Six quantum particles joined as a zigzag strip of four triangles: bounds from springs

Six distinguishable particles of mass 1, except that numbers 1 and 6 have mass 4, move in the three-dimensional continuum at zero total momentum. They are bonded along 12, 13, 23, 24, 34, 35, 45, 46, 56, and H = Σpᵢ²/2mᵢ + Σ_bonds v(r), with ħ = 1. Bound the ground-state energy E for v = ln r and v = r.

Bounds are rounded outwards (lower ones down, upper ones up), and the constants in their formulas in the safe direction. Percentages come from the printed numbers.

If the kinetic energy is at least Σap², with each p conjugate to its bond, then E is at least the sum of the lowest levels e(a) of ap² + v. The naive split divides each particle's 1/2m equally among its bonds. Any springs kr²/2 on the bonds give a split that wastes nothing: if their ground state has ⟨r²⟩ = (3/2)D on a bond, then a = kD²/2 and p = Σₗ⟨rₗ·r⟩pₗ/⟨r²⟩ (optimized Hall–Post). In the tables D, a and e are rounded down in turn, and sums count each bond of a row. For k = 1 the normal modes' z = ω² solve (2z − 3)(z − 5)(2z³ − 17z² + 37z − 11) = 0, and are 0.352, 1.50, 3.09, 5, 5.06, so Σω = ΣD ≈ 8.061.
bonds | naive a | D | a
12, 56 | 1/16 + 1/6 = 11/48 | 0.82466 | 0.34003
13, 46 | 1/16 + 1/8 = 3/16 | 0.78731 | 0.30992
23, 45 | 1/6 + 1/8 = 7/24 | 0.96157 | 0.46230
24, 35 | 1/6 + 1/8 = 7/24 | 0.99820 | 0.49820
34 | 1/8 + 1/8 = 1/4 | 0.91741 | 0.42082

For v = ln r, scaling gives e(a) ≥ 1.04433 + (ln a)/2. The best springs obey k ∝ 1/D, solved by iteration (0.04 s) and rounded.
bond | naive e | e at k = 1 | tuned k | D | a | e
12 (×2) | 0.3076 | 0.5049 | 0.94 | 0.8722 | 0.3575 | 0.5300
13 (×2) | 0.2073 | 0.4586 | 1 | 0.8211 | 0.3371 | 0.5006
23 (×2) | 0.4282 | 0.6585 | 0.77 | 1.0678 | 0.4389 | 0.6325
24 (×2) | 0.4282 | 0.6959 | 0.73 | 1.1292 | 0.4654 | 0.6619
34 | 0.3511 | 0.6115 | 0.8 | 1.0240 | 0.4194 | 0.6098
Summing over bonds gives E ≥ 3.0937 (naive), 5.2473 (k = 1) and 5.2598 (tuned k). Parabolas α + 0.658 kr²/2 that touch v lie above it, so envelope theory gives Σα + (3/2)Σω ≤ −1.8670 + 11.0918 × √0.658, and E ≤ 7.1304. A Gaussian with variances sD has ⟨H⟩ ≤ 2.7730/s + 4.5 ln s + 3.1487, so E ≤ 5.4701 at s = 0.616. Write it as exp(−ρ²/4s). Any function of this hyperradius ρ sees at most −0.73947∇² + 9 ln ρ − 8.7308 in 15 dimensions, the operator that reproduces those terms, so E ≤ 5.4207. A sum of 50 Gaussians reaches 5.3524 (12 s).
Thus 5.2598 ≤ E ≤ 5.3524. Relative to ⟨T⟩ = 4.5, the three splits fall short by 50%, 2.3% and 2.1%, and the envelope misses by 40%. Tuning the springs closes 12% of the gap left at k = 1.

For v = r, scaling gives e(a) ≥ 2.3381 a^(1/3). The best springs obey k ∝ 1/√D, solved by iteration (0.05 s) and rounded.
bond | naive e | e at k = 1 | tuned k | D | a | e
12 (×2) | 1.430 | 1.63193 | 0.97 | 0.84615 | 0.34724 | 1.64338
13 (×2) | 1.338 | 1.58226 | 1 | 0.80240 | 0.32192 | 1.60243
23 (×2) | 1.550 | 1.80788 | 0.89 | 1.00811 | 0.45224 | 1.79467
24 (×2) | 1.550 | 1.85352 | 0.87 | 1.05470 | 0.48389 | 1.83560
34 | 1.472 | 1.75211 | 0.91 | 0.96266 | 0.42165 | 1.75326
Summing over bonds gives E ≥ 13.208 (naive), 15.50329 (k = 1) and 15.50542 (tuned k). Parabolas α + 0.887 kr²/2 that touch v lie above it, so envelope theory gives Σα + (3/2)Σω ≤ 5.472 + 11.629 × √0.887, and E ≤ 16.425. A Gaussian with variances sD has ⟨H⟩ ≤ 2.9071/s + 13.843 √s, so E ≤ 15.551 at s = 0.561. Functions of its hyperradius see at most −0.77523∇² + 3.6343 ρ in 15 dimensions, so E ≤ 15.539. A sum of 50 Gaussians reaches 15.524 (14 s).
Thus 15.50542 ≤ E ≤ 15.524. Relative to the best upper bound, the three splits fall short by 15%, 0.13% and 0.12%, and the envelope misses by 5.8%. Tuning the springs closes 10% of the gap left at k = 1.